Adsorbed layer on the honeycomb lattice, with V₁, V₃, V₄ and V₅

The infinite honeycomb lattice consists of the integer points (x, y) with x − y not divisible by 3, with metric R² = x² + xy + y². Each site has an occupation n = 0 or 1, and H = Σ V nᵢnⱼ, counting each pair once, with couplings labelled by symmetry class. The particles model adatoms on the threefold hollows of a close-packed layer, ignoring any lower symmetry of the substrate.

class | R² | example | pairs per site
1 | 1 | (1,0) to (0,1) | 3/2
3 | 4 | (−1,0) to (1,0) | 3/2
4 | 7 | (−2,0) to (0,1) | 3
5 | 9 | (−2,0) to (1,0) | 3

Bound the least energy per site E₀ at each coverage θ from 0 to 1/2, for (V₁, V₃, V₄, V₅) = (20, −13, 9, 15), (20, −11, 15, 11), (10, −1, 2, 1) and (3, 1, −1, 1).

With spatial averages θ = ⟨n⟩ and P = ⟨nᵢnⱼ⟩, the energy per site is E = (3/2)V₁P₁ + (3/2)V₃P₃ + 3V₄P₄ + 3V₅P₅. An inequality that holds in every state of a small cluster can be averaged over all the cluster's symmetry images. That makes it a linear constraint on these moments in any configuration, periodic or not. Below, a, b, c, … are the values on a cluster's sites, in order, and brackets give the classes of their pairs. Coexisting domains of two structures attain the chord between their points (θ, E). Kanamori's method proves a chord to be E₀ by writing E minus the chord as a sum of nonnegative terms.

For (20, −13, 9, 15), E = 30P₁ − (39/2)P₃ + 27P₄ + 45P₅. A search of periodic cells suggests these structures, with moments (θ, P₁, P₃, P₄, P₅):
I: the empty lattice; (0, 0, 0, 0, 0); E = 0
II: particles only at (0,1), (2,1), with periods (2,2), (−2,4) (8-site 2×2 cell); (1/4, 0, 1/4, 0, 0); E = −39/8
III: particles only at (0,−1), (5,0), (0,1), (2,1), (1,3), (1,5), with periods (3,3), (−3,6) (18-site 3×3 cell); (1/3, 0, 2/9, 1/9, 0); E = −4/3
IV: particles only where x + y ≡ 0 mod 2 (4-site cell); (1/2, 1/6, 1/2, 1/6, 1/6); E = 29/4

On the triangle a (−1,0), b (2,0), c (0,2) [bc in class 3; ac in 4; ab in 5], the integer N = a+b−c has ⟨N⟩ = θ and ⟨N²⟩ = 3θ − 2P₃ − 2P₄ + 2P₅, so N(N−1) ≥ 0 gives L₁ = θ − P₃ − P₄ + P₅ ≥ 0.
Chord I–II is exact, as E + (39/2)θ = (39/2)L₁ + 30P₁ + (93/2)P₄ + (51/2)P₅ ≥ 0.
On the 6-site cluster a (0,−1), b (−1,0), c (1,0), d (2,0), e (0,1), f (−1,3), add these lines, whose means follow the arrows:
  c − (b + d + f) → −2θ
  ab + ce − cd → P₁
  −(ae + bc) → −2P₃
  ad → P₄
  2bd + bf + df → 4P₅
  ef − ac → 0, in a further class 2, with R² = 3
Over 2⁶ states the least sum is −1, so L₂ = 1 − 2θ + P₁ − 2P₃ + P₄ + 4P₅ ≥ 0.
On a (1,0), b (2,0), c (0,1), d (3,1), e (0,2), f (1,3), add:
  −2(b + d + e + f) − 6(a + c) → −20θ
  6ac + 4(ab + ce) → 14P₁
  −2(be + df) → −4P₃
  5(bf + de) + 2(ad + cf) → 14P₄
  4(af + cd) → 8P₅
  2(ae + bc) − 2(bd + ef) → 0, in class 2
Over 2⁶ states the least sum is −6, so L₃ = 3 − 10θ + 7P₁ − 2P₃ + 7P₄ + 4P₅ ≥ 0.
Chord II–III is exact, as E − ((85/2)θ − 31/2) = (55/8)L₂ + (23/8)L₃ + 3P₁ + 6P₅ ≥ 0.
On (0,1), (3,1), (0,4) [all pairs in class 5], (a+b+c−1)(a+b+c−2) ≥ 0 gives L₄ = 1 − 3θ + 3P₅ ≥ 0.
Chord III–IV is exact, as E − ((103/2)θ − 37/2) = 3L₁ + (37/8)L₂ + (29/8)L₃ + 3L₄ ≥ 0.

So at chemical potential μ the ground state has θ = 1/4 for −39/2 < μ < 85/2 and θ = 1/3 for 85/2 < μ < 103/2. A linear program at fixed θ also bounds E₀, starting from the range that the one-site moment leaves each term alone (Fréchet's inequalities). The table gives its bound at the θ of II, III and IV as larger clusters are admitted, and the worst gap there, relative to the 107/8 by which IV beats a random arrangement with the same θ, which has E = 165/8.

θ | 1/4 | 1/3 | 1/2 | gap
each term alone (Fréchet) | −39/8 | −13/2 | −39/4 | 127%
plus L on ≤ 3 sites | −39/8 | −13/2 | −9/4 | 71%
plus L on ≤ 6 sites | −39/8 | −4/3 | 29/4 | 0

For (20, −11, 15, 11), E = 30P₁ − (33/2)P₃ + 45P₄ + 33P₅. The candidates are:
I: θ = 0, E = 0
II: θ = 1/4, E = −33/8
V: particles only where x − y ≡ 1, 8 mod 9 (6-site cell); (1/3, 1/9, 2/9, 0, 0); E = −1/3
IV: θ = 1/2, E = 39/4

Chord I–II is exact, as E + (33/2)θ = (33/2)L₁ + 30P₁ + (123/2)P₄ + (33/2)P₅ ≥ 0.
Chord II–V is exact, as E − ((91/2)θ − 31/2) = (37/8)L₂ + (29/8)L₃ + 15P₄ ≥ 0.
On (−1,0), (1,0), (2,0) [bc in 1; ab in 3; ac in 5], (a−b+c)(a−b+c−1) ≥ 0 gives L₅ = θ − P₁ − P₃ + P₅ ≥ 0.
On a (1,0), b (2,0), c (0,1), d (3,1), e (1,3), add:
  d − (a + b + c + e) → −3θ
  ab + ac → 2P₁
  −de → −P₃
  2be + ce → 3P₄
  ae → P₅
  bc − bd → 0, in class 2
Over 2⁵ states the least sum is −1, so L₆ = 1 − 3θ + 2P₁ − P₃ + 3P₄ + P₅ ≥ 0.
Chord V–IV is exact, as E − ((121/2)θ − 41/2) = (3/4)L₂ + 5L₄ + (1/4)L₅ + (59/4)L₆ ≥ 0.
So θ = 1/4 for −33/2 < μ < 91/2 and θ = 1/3 for 91/2 < μ < 121/2. At θ = 1/2 the linear program's bound, with Fréchet's inequalities always kept, drops from 39/4 to 29/4 without L₄ and 149/18 without L₆. No other single L matters there.

For (10, −1, 2, 1), E = 15P₁ − (3/2)P₃ + 6P₄ + 3P₅. The candidates are:
I: θ = 0, E = 0
II: θ = 1/4, E = −3/8
VI: particles only where x − y ≡ 1 mod 3 (2-site cell); (1/2, 0, 0, 0, 1/2); E = 3/2

Chord I–II is exact, as E + (3/2)θ = (3/2)L₁ + 15P₁ + (15/2)P₄ + (3/2)P₅ ≥ 0.
Chord II–VI is exact, as E − ((15/2)θ − 9/4) = (3/4)L₃ + (39/4)P₁ + (3/4)P₄ ≥ 0.
So θ = 1/4 for −3/2 < μ < 15/2. At θ = 1/2 the linear program's bound drops from 3/2 to 7/6 without L₃. No other single L matters there.

For (3, 1, −1, 1), E = (9/2)P₁ + (3/2)P₃ − 3P₄ + 3P₅. The candidates are:
I: θ = 0, E = 0
VII: particles only where x − y ≡ 1, 5 mod 9 (6-site cell); (1/3, 0, 1/9, 2/9, 0); E = −1/2
VIII: particles only at (0,−1), (2,0), (−1,1), (0,1), (1,2), (1,3), with periods (3,−3), (3,3) (12-site cell); (1/2, 1/9, 2/9, 1/3, 1/6); E = 1/3

On a (1,0), b (2,0), c (3,1), d (0,2) [ab in 1; ad, bc in 2; bd in 3; ac, cd in 4], N = a+b−c+d has ⟨N⟩ = 2θ and ⟨N²⟩ = 4θ + 2P₁ + 2P₃ − 4P₄, so N(N−1) ≥ 0 gives L₇ = θ + P₁ + P₃ − 2P₄ ≥ 0.
Chord I–VII is exact, as E + (3/2)θ = (3/2)L₇ + 3P₁ + 3P₅ ≥ 0.
On a (1,0), b (2,0), c (−1,1), d (0,1), e (2,1), f (3,1), g (0,2), k (1,2), add:
  −(a + b + g + k) − 4(d + e) → −12θ
  6(cd + ef) + 2(ab + ad + be + dg + ek + gk) → 24P₁
  2(ak + bg + de) → 6P₃
  −3(af + bc + ck + fg) → −12P₄
  2(ag + bk) − (ae + bd + dk + eg) → 0, in class 2
Over 2⁸ states the least sum is −6, so L₈ = 1 − 2θ + 4P₁ + P₃ − 2P₄ ≥ 0.
On a (0,−1), b (1,−1), c (−2,0), d (−1,0), e (1,0), f (2,0), g (−1,1), k (0,1), l (−2,2), m (0,2), add:
  2(l + m) + c + f − 2(a + b) − 4(d + e + g + k) → −14θ
  3gk + 2(cd + ef + gl + km) + ab + ad + be + dg + ek → 16P₁
  5de + 3(ak + bg) − 2(cl + fm) → 7P₃
  −(ck + fg) − 2(af + al + bc + bm + dm + el) → −14P₄
  2(am + bl + ce + df) → 8P₅
  ae + ag + bd + bk + dk + eg − (cg + fk) − 2(dl + em) → 0, in class 2
Over 2¹⁰ states the least sum is −7, so L₉ = 7 − 14θ + 16P₁ + 7P₃ − 14P₄ + 8P₅ ≥ 0.
Chord VII–VIII is exact, as E − (5θ − 13/6) = (2/3)L₄ + (5/8)L₈ + (1/8)L₉ ≥ 0.
So θ = 1/3 for −3/2 < μ < 5.

The searches whose results were kept took 0.9 s.